Bounds from concavity in the pair-hopping model on a chain with four-rings and five sites per cell at n = 1

Spin-½ electrons move on an infinite one-dimensional lattice with sites A, B, C, D and E in each cell. Each cell's bonds, with the far end's cell offset in brackets, are of three types:
  α: A–B, A–D
  β: B–C, B–E, C–D, D–E
  γ: E–C(1)
Coordination numbers are 2 for A, and 3 for B, C, D and E.

  H = Σ_bonds [−t T_ij − W P_ij] + Σ_sites (U/2) q_i²,

with T_ij = Σ_σ (c†_iσ c_jσ + h.c.), q_i = n_i − 1 and P_ij = c†_i↑ c†_i↓ c_j↓ c_j↑ + h.c. Here t = 1, W = 0.5 and U = 4. There is n = 1 electron per site, and e is the ground-state energy per site. What do energy bounds at other values of W prove about w = ⟨∂H/∂W⟩ per site, in any ground state at W = 0.5?

Bounds on e and w are rounded outwards (lower ones down, upper ones up). Gaps come from the printed numbers.

Here w = −0.4⟨P_ij on α bonds⟩ − 0.8⟨P_ij on β bonds⟩ − 0.2⟨P_ij on γ bonds⟩, averaged over equivalent terms. The ground state at W = 0.5 is a trial state at any other W, so e(W) ≤ e(0.5) + (W − 0.5)w. A lower bound at a larger W therefore limits w from below, and one at a smaller W from above.

Lower bounds come from Anderson's argument. In a symmetry-averaged state equivalent terms have equal means, so one cell of H has the same mean as any cluster operator h with the same total coefficient for each type of term. That mean is at least the lowest level of h over all particle numbers. The equivalent sites are B ~ D and C ~ E. The coefficients are optimized on the sites A0 B0 E0 C1, and then on A0 B0 C0 D0 E0 B1 C1 D1, there with T_ij and S_i·S_j allowed on further pairs (S_i the spin at i), in 6 s a point. Sites are named by position, so B1 is site B of cell 1. Upper bounds are from matrix-product states of bond dimension up to 56. The gap between the two is given relative to the energy that the upper bound gains over uncorrelated sites, filled at random so as to minimize just the on-site terms. These have energy 0.

At W = 0.5, with sites numbered from 1 as listed, the coefficients on four sites round to
  h = −2 T_12 − 4 T_23 − T_34 − P_12 − 2 P_23 − 0.5 P_34 + 2 q_1² + 4 q_2² + 4.34 q_3² − 0.34 q_4².
With 0, 1, 2, … electrons the lowest levels are about 10.00, 1.47, −4.90, −6.611, −6.612, −6.611, −4.90, 1.47, 10.00. The proved minimum gives e ≥ −6.6116/5 ≥ −1.3224. A separate certificate, not shown, has less rounded coefficients, and its own minimum over all particle numbers gives −1.3223.

At W = 1, the coefficients on four sites round to
  h = −2 T_12 − 4 T_23 − T_34 − 2 P_12 − 4 P_23 − P_34 + 2 q_1² + 4 q_2² + 4.35 q_3² − 0.35 q_4².
The levels are about 10.00, 1.46, −5.56, −7.288, −7.285, −7.288, −5.56, 1.46, 10.00. The proved minimum gives e ≥ −7.2883/5 ≥ −1.4577. A separate certificate with less rounded coefficients gives −1.4572.

The table's other lower bounds, including all those on 8 sites, come from separate certificates that are not shown. Unless stated otherwise, what follows uses the better lower bound in each row.
W | lower bound, 4 sites | lower bound, 8 sites | upper bound | gap
0 | −1.2060 | −0.6695 | – | –
0.125 | −1.2335 | −0.6780 | – | –
0.25 | −1.2620 | −0.6885 | −0.6611 | 4.1%
0.375 | −1.2916 | −0.6992 | – | –
0.5 | −1.3223 | −0.7102 | −0.6818 | 4.2%
0.75 | −1.3873 | −0.7330 | – | –
1 | −1.4572 | −0.7571 | −0.7266 | 4.2%
1.5 | −1.6139 | −0.8096 | – | –
2 | −1.7958 | −0.8690 | – | –

The chords from W = 0.5 are:
  to 0: w ≤ (−0.6818 + 0.6695)/0.5 ≤ −0.024
  to 0.125: w ≤ (−0.6818 + 0.6780)/0.375 ≤ −0.010
  to 0.25: w ≤ (−0.6818 + 0.6885)/0.25 ≤ 0.027
  to 0.375: w ≤ (−0.6818 + 0.6992)/0.125 ≤ 0.140
  to 0.75: w ≥ (−0.7330 + 0.6818)/0.25 ≥ −0.205
  to 1: w ≥ (−0.7571 + 0.6818)/0.5 ≥ −0.151
  to 1.5: w ≥ (−0.8096 + 0.6818) ≥ −0.128
  to 2: w ≥ (−0.8690 + 0.6818)/1.5 ≥ −0.125
So −0.125 ≤ w ≤ −0.024, from W = 2 and 0. The trial state has −0.085 (uncertified). With four sites the range is −0.743 to 1.049. The short chord to 0.75 is not the best, and over so small a step the gap 0.0284 amounts to 0.11 in w.

At W = 0.25 the best chords go to 1.5 and 0: w ≥ (−0.8096 + 0.6611)/1.25 ≥ −0.119 and w ≤ (−0.6611 + 0.6695)/0.25 ≤ 0.034, against −0.080 in the trial state.
At W = 1 the best chords go to 2 and 0: w ≥ (−0.8690 + 0.7266) ≥ −0.143 and w ≤ (−0.7266 + 0.6695) ≤ −0.057, against −0.095 in the trial state.
These two ranges overlap, so they do not prove that w changes at all. Concavity also fills in the table: e(0.625) is at least the average of −0.7102 and −0.7330, so at least −0.7216, and at most −0.6818 + 0.125 × (−0.024) ≤ −0.6848.